The scattering length of the potential (1 − r)²/(1 + r)⁶ in the s wave, bounded by its Born series

In the continuum in three dimensions, H = −∇² + g v(r) (ħ = 1, mass ½), with v(r) = (1 − r)²/(1 + r)⁶. At zero energy and ℓ = 0 the radial function R approaches 1 − a/r. How tightly do N Born terms confine a at g = 800 and g = −38, and what changes with v multiplied by 1/(1 + r)²?

Bounds are rounded outwards (lower ones down, upper ones up), as is the limit on the eigenvalues x, but coefficients in formulas go to the nearest. Percentages, except shares of μ, come from the printed numbers.

Expand r R = Σ(−g)ⁿfₙ from the free solution f₀ = y − 1, where y = 1 + r. Later orders are bounded and solve −fₙ₊₁″ = v fₙ with fₙ₊₁(0) = 0. Then a = m₀g − m₁g² + m₂g³ − …, with mₙ = fₙ₊₁(∞).

v f₀ = 1/y³ − 5/y⁴ + 8/y⁵ − 4/y⁶
f₁ = 2/15 − 1/(2y) + 5/(6y²) − 2/(3y³) + 1/(5y⁴)
m₀ = 2/15 ≈ 0.1333333
v f₁ = 2/(15y⁴) − 31/(30y⁵) + 101/(30y⁶) − 6/y⁷ + 31/(5y⁸) − 52/(15y⁹) + 4/(5y¹⁰)
f₂ = 2/1575 − 1/(45y²) + 31/(360y³) − 101/(600y⁴) + 1/(5y⁵) − 31/(210y⁶) + 13/(210y⁷) − 1/(90y⁸)
m₁ = 2/1575 ≈ 0.001269841
v f₂ = 2/(1575y⁴) − 8/(1575y⁵) − 3/(175y⁶) + 7/(40y⁷) − 361/(600y⁸) + 274/(225y⁹) − 851/(525y¹⁰) + 61/(42y¹¹) − 107/(126y¹²) + 92/(315y¹³) − 2/(45y¹⁴)
f₃ = 58/3378375 − 1/(4725y²) + 2/(4725y³) + 3/(3500y⁴) − 7/(1200y⁵) + 361/(25200y⁶) − 137/(6300y⁷) + 851/(37800y⁸) − 61/(3780y⁹) + 107/(13860y¹⁰) − 23/(10395y¹¹) + 1/(3510y¹²)
m₂ = 58/3378375 ≈ 0.00001716802
m₃ = 502/2010133125, m₄ ≈ 3.748261×10⁻⁹, m₅ ≈ 5.716743×10⁻¹¹, m₆ ≈ 8.793303×10⁻¹³

These are moments of a positive measure μ on the eigenvalues x of the Birman–Schwinger kernel K = √v (−∇²)⁻¹ √v, and a = ∫ g dμ/(1 + gx). Here Tr K = 1/30 ≈ 0.033333 and Tr K² = 1/3150 ≈ 0.00031746, which exceeds each x², so 0 < x < 1/56. For g > −56, Jensen's inequality for dμ shows that (2g/15)/(1 + g/105) is below a for repulsion and above it for attraction. For x dμ it gives a ≤ 2g/15 − (2g²/1575)/(1 + 29g/2145). For (1 − 56x)dμ, whose mean is (m₁ − 56m₂)/(m₀ − 56m₁) = 521/105105, it gives a ≥ (14014g/162705)/(1 + 521g/105105) + (512g/10847)/(1 + g/56). With m₀m₂ − m₁² = 16/23648625, m₀m₃ − m₁m₂ = 16/1391630625 and m₁m₃ − m₂² ≈ 2.2383×10⁻¹¹, the two-point Gauss rule sharpens the first formula to (2g/15 + 16g²/16065)/(1 + 13g/765 + 76g²/2297295). Decimals are shown rounded, while these formulas, the Born sums and the bounds use unrounded ones. The tables use such rules for N moments, fixing nodes at the ends of the range as needed (Radau, Lobatto), and gaps are relative to a as found by direct integration.

At g = 800 the series diverges, its radius being below m₀/m₁ ≈ 105.0:
N | Born sum | lower | upper | gap
1 | 106.7 | 6.9 | 106.7 | 381%
2 | −706.0 | 12.3 | 53.5 | 157%
3 | 8084 | 16.3 | 37.9 | 82%
4 | −94210 | 20.8 | 33.6 | 49%
5 | 1134000 | 22.4 | 29.7 | 28%
6 | −1.385×10⁷ | 25.0 | 29.0 | 15%
7 | 1.706×10⁸ | 25.2 | 26.56 | 5.2%
Direct integration (uncertified) gives 26.22, so the upper bound has 58% of the slack at N = 4.

At g = −38 the sector has no bound state, since 38 < 56:
N | Born sum | lower | upper | gap
1 | −5.067 | −15.77 | −5.06 | 118%
2 | −6.900 | −10.78 | −7.94 | 31%
3 | −7.842 | −9.62 | −8.83 | 8.7%
4 | −8.363 | −9.23 | −9.025 | 2.3%
5 | −8.660 | −9.119 | −9.0694 | 0.55%
6 | −8.832 | −9.0858 | −9.07618 | 0.11%
7 | −8.933 | −9.07732 | −9.076578 | 0.0082%
Direct integration (uncertified) gives −9.076591, so the four-term sum misses by 7.9% and the Gauss rule by 0.57%.

With v multiplied by 1/(1 + r)²:
v f₀ = 1/y⁵ − 5/y⁶ + 8/y⁷ − 4/y⁸
f₁ = 1/210 − 1/(12y³) + 1/(4y⁴) − 4/(15y⁵) + 2/(21y⁶)
m₀ = 1/210 ≈ 0.004761905
v f₁ = 1/(210y⁶) − 2/(105y⁷) + 2/(105y⁸) − 1/(12y⁹) + 7/(12y¹⁰) − 8/(5y¹¹) + 227/(105y¹²) − 152/(105y¹³) + 8/(21y¹⁴)
f₂ = 163/7567560 − 1/(4200y⁴) + 1/(1575y⁵) − 1/(2205y⁶) + 1/(672y⁷) − 7/(864y⁸) + 4/(225y⁹) − 227/(11550y¹⁰) + 38/(3465y¹¹) − 2/(819y¹²)
m₁ = 163/7567560 ≈ 0.00002153931
m₂ ≈ 1.583031×10⁻⁷, m₃ ≈ 1.226726×10⁻⁹
Now Tr K = 1/84 ≈ 0.011905 and Tr K² = 1213/18918900 ≈ 0.000064116, so 0 < x < 1/124. For g > −124, 0.00235808g/(1 + 0.000913291g) + 0.00240383g/(1 + g/124) ≤ a ≤ g/210 − (163g²/7567560)/(1 + 0.00734950g). At g = 800 that is 1.34 ≤ a ≤ 1.81, around the integrated 1.491, a gap of 32% instead of 82%. The Gauss rule (g/210 + 0.0000184081g²)/(1 + 0.00838895g + 4.70171×10⁻⁶ g²) gives a ≥ 1.454. Numerically, the largest x is 1/128.0 instead of 1/64.40, and its share of μ 54% instead of 47%.